A particle in a convex octagon

The vertices are A(1, 0), B(6, 0), C(7, 2), D(8, 5), E(5, 7), F(1, 6), G(0, 5) and H(0, 2). Bound the lowest eigenvalue λ of the continuum −∇² with hard walls.

Bounds are rounded outwards (lower ones down, upper ones up), and mean energies are rounded up. Gaps and errors come from the printed bounds.

Each side has a linear function d that vanishes on it, and a point's distance from it is d/|∇d|.

side | function | length | value at (4, 3) | length/distance
AB | d₁ = y | 5 | 3 | 5/3
BC | d₂ = y + 12 − 2x | √5 | 7 | 5/7
CD | d₃ = y + 19 − 3x | √10 | 10 | 1
DE | d₄ = 31 − 2x − 3y | √13 | 14 | 13/14
EF | d₅ = x + 23 − 4y | √17 | 15 | 17/15
FG | d₆ = x + 5 − y | √2 | 6 | 1/3
GH | d₇ = x | 3 | 4 | 3/4
HA | d₈ = 2x + y − 2 | √5 | 9 | 5/9

The area is S = 44, the perimeter P = 24.777, and the last column adds up to Q = 7.0817. As 11d₁ + d₃ + 3d₅ = 88, the inradius is R ≤ 88/(11 + √10 + 3√17) ≤ 3.317. With j = 2.4048255… the first zero of J₀, the classical inequalities for convex regions give:

name | inequality | bound
Hersch | λ ≥ (π/2R)² | 0.2242
Makai | λ ≥ (πP/4S)² | 0.1956
Faber–Krahn | λ ≥ πj²/S | 0.4129
Pólya–Szegő | λ ≤ j²Q/2S | 0.4654
Pólya | λ ≤ (πP/2S)² | 0.7825

Next, |∇ψ|² = (∂yψ)² + (∂xψ)². The longest chords in these directions are 7×(0, 1) (between E and (5, 0)) and 8×(1, 0) (between G and D). On a chord t×v, the squared derivative along v costs at least π²/t², so λ ≥ π²(1/49 + 1/64) ≥ 0.3556.

Barta's bound is the infimum of −∇²φ/φ for a positive φ. With φ = d₁^0.7 d₂^0.2 d₃^0.8 d₄^0.7 d₅^0.4 d₆^0.5 d₇^0.5 d₈^0.5 that ratio is

0.21/d₁² + 0.8/d₂² + 1.6/d₃² + 2.73/d₄² + 4.08/d₅² + 0.5/d₆² + 0.25/d₇² + 1.25/d₈² − 0.28/(d₁d₂) − 1.12/(d₁d₃) + 2.94/(d₁d₄) + 2.24/(d₁d₅) + 0.7/(d₁d₆) − 0.7/(d₁d₈) − 2.24/(d₂d₃) − 0.28/(d₂d₄) + 0.96/(d₂d₅) + 0.6/(d₂d₆) + 0.4/(d₂d₇) + 0.6/(d₂d₈) − 3.36/(d₃d₄) + 4.48/(d₃d₅) + 3.2/(d₃d₆) + 2.4/(d₃d₇) + 4/(d₃d₈) − 5.6/(d₄d₅) − 0.7/(d₄d₆) + 1.4/(d₄d₇) + 4.9/(d₄d₈) − 2/(d₅d₆) − 0.4/(d₅d₇) + 0.8/(d₅d₈) − 0.5/(d₆d₇) − 0.5/(d₆d₈) − 1/(d₇d₈).

Exact Bernstein coefficients on 14 triangles show it to be at least 0.331. At (3.4, 3.5), where d = (3.5, 8.7, 12.3, 13.7, 12.4, 4.9, 3.4, 8.3), it is 0.3324. This bound is below Faber–Krahn's.

Crouzeix–Raviart elements prove λ₂ ≥ 0.993, so Temple's bound is mean − variance/(0.993 − mean). The trial states are d₁d₂d₃d₄d₅d₆d₇d₈ times a polynomial. The mean energy and variance below belong to the polynomial that is best for Temple, and Rayleigh's upper bound has its own.

degree | terms | mean | variance | Temple | Rayleigh | gap/Rayleigh | time
0 | 1 | 0.4880 | 0.16353 | 0.1641 | 0.4880 | 66% | 7 ms
1 | 3 | 0.4896 | 0.1528 | 0.1860 | 0.4835 | 62% | 8 ms
2 | 6 | 0.4727 | 0.139 | 0.2055 | 0.4469 | 54% | 9 ms
4 | 15 | 0.4652 | 0.1185 | 0.2406 | 0.4355 | 45% | 20 ms
6 | 28 | 0.4604 | 0.101 | 0.2707 | 0.4319 | 37% | 30 ms
8 | 45 | 0.4570 | 0.0875 | 0.2937 | 0.4305 | 32% | 50 ms

Lehmann–Goerisch with 1071 quintic finite-element functions gives 0.4290464 ≤ λ ≤ 0.4290470. Measured from the latter, Temple's error at degree 8 is about 93 times Rayleigh's. At C, with 171.9°, ψ grows as r^1.05, but these polynomials as r².